The magnetization curve of a spin-½ Heisenberg strip with three sites, one triangle and one pendant spin per cell

Each cell n ∈ ℤ has spins aₙ, bₙ and cₙ of length ½ (ħ = 1), and

H = H₀ − h Sᶻ_total, with H₀ = Σₙ [aₙ·bₙ + aₙ·cₙ + cₙ·aₙ₊₁ + aₙ·aₙ₊₁].

Bound M, the ground state's Sᶻ per cell, for h ≥ 0.

Bounds on energies, M and h are rounded outwards (lower ones down, upper ones up). Widths come from the printed bounds.

Let e(h) be the ground-state energy per cell. At h = 0.9, the translates of

K = a₁·b₁ + a₁·c₁ + c₁·a₂ + a₁·a₂ − 0.75 aᶻ₁ − 0.15 aᶻ₂ − 0.9 bᶻ₁ − 0.9 cᶻ₁

add up to H. The sectors of K begin at 2.35 for total Sᶻ = −2 (1 state), −0.408 for −1 (4), −1.672 for 0 (6), −1.7213 for 1 (4) and −0.35 for 2 (1). So e(0.9) ≥ −1.722.

Below, L ≤ e comes in the same way from clusters of up to ten spins, with the best added operator that cancels between translates. These are separate certificates, which are not printed, and L(0.9) = −1.57826 improves on the bound from K. A matrix-product state with ⟨H₀⟩ ≤ ε and magnetization m (both rounded safely) gives e ≤ U = ε − hm, rounded up. Reversing all spins shows that M ≥ 0 for h > 0. A ground state at h is a trial state at h′, so (h′ − h)M ≤ U(h) − L(h′), and the best h′ on each side gives the last column. A cluster certificate proves M = 1.5 for h > 3.582.

h | ε | m | U | L | proved M
0 | −1.1279 | 0.5 | −1.1279 | −1.12864 | within ±0.51
0.3 | −1.1279 | 0.5 | −1.2779 | −1.27821 | 0.4975 to 0.5006
0.6 | −1.1279 | 0.5 | −1.4279 | −1.42821 | 0.4989 to 0.5012
0.9 | −1.1279 | 0.5 | −1.5779 | −1.57826 | 0.49 to 0.77
1.2 | −0.795 | 0.8281 | −1.7887 | −1.808 | 0.70 to 0.98
1.5 | −0.6613 | 0.9284 | −2.0539 | −2.082 | 0.81 to 1.04
1.8 | −0.5658 | 0.9867 | −2.3418 | −2.381 | 0.88 to 1.08
2.1 | −0.5028 | 1.0189 | −2.6424 | −2.682 | 0.93 to 1.11
2.4 | −0.3974 | 1.0657 | −2.955 | −2.988 | 0.97 to 1.17
2.7 | −0.2614 | 1.1189 | −3.2824 | −3.308 | 1.00 to 1.24
3 | −0.0792 | 1.1827 | −3.6273 | −3.652 | 1.06 to 1.29
3.3 | 0.195 | 1.2695 | −3.9943 | −4.021 | 1.14 to 1.36
3.6 | 1 | 1.5 | −4.4 | −4.4 | 1.5

The trial energy −1.1279 − 0.5h exceeds L(0) by at most 0.00074 and L(0.9) by at most 0.00036, so 0.5 − 0.00074/h ≤ M ≤ 0.5 + 0.00036/(0.9 − h) in between. For 0.225 ≤ h ≤ 0.675, this keeps M within 0.4967 to 0.5016, where 1/2 is 1/3 of saturation. The trial state at h = 0 has, averaged over n, ⟨aᶻₙ⟩ = −0.170, ⟨bᶻₙ⟩ = 0.279, ⟨cᶻₙ⟩ = 0.392, ⟨aₙ·bₙ⟩ = −0.553, ⟨aₙ·cₙ⟩ = −0.277, ⟨cₙ·aₙ₊₁⟩ = −0.277 and ⟨aₙ·aₙ₊₁⟩ = −0.021.

At h = 0.6, the rows 0.3 and 0.9 give (−1.27821 + 1.4279)/0.3 ≤ M ≤ (−1.4279 + 1.57826)/0.3. That interval depends on the cluster (a run of sites in the order a₁, b₁, c₁, a₂, …) as follows. The row a₁…a₂ beats the −1.722 of K on the same cluster, because K has only simple weights and no other added operator.

best of up to three clusters of each length, by the sum of both L | L(0.3) | L(0.9) | M(0.6) | width, as a part of saturation | time
a₁…a₂ | −1.514 | −1.721 | 0 to 0.98 | 65% | 0.04 s
c₁…a₃ | −1.345 | −1.721 | 0.27 to 0.98 | 47% | 0.06 s
b₁…a₃ | −1.303 | −1.691 | 0.41 to 0.88 | 31% | 0.09 s
a₁…a₃ | −1.2817 | −1.594 | 0.487 to 0.554 | 4.5% | 0.2 s
c₁…a₄ | −1.2799 | −1.5802 | 0.493 to 0.508 | 1.0% | 0.3 s
b₁…a₄ | −1.27889 | −1.57878 | 0.4967 to 0.5030 | 0.42% | 1 s
first table (up to 10 spins) | −1.27821 | −1.57826 | 0.4989 to 0.5012 | 0.15% | 12 s

The rounded table can't prove an exactly flat plateau, but it limits how wide one can be. A state of magnetization M has ⟨H₀⟩ ≥ L + hM for every row of the first table. To be a ground state it must lie at or below every trial energy, which is possible only between the fields listed here for chosen values of M.

M | ⟨H₀⟩ ≥ | lowest h | highest h
0 | −1.12864 | 0 | (−1.1279 + 1.12864)/0.5 ≤ 0.01
1/2 | −1.12821 | 0 | (−0.795 + 1.12821)/(0.8281 − 0.5) ≤ 1.02
1 | −0.581 | (−0.581 + 0.795)/(1 − 0.8281) ≥ 1.24 | (−0.2614 + 0.581)/(1.1189 − 1) ≤ 2.69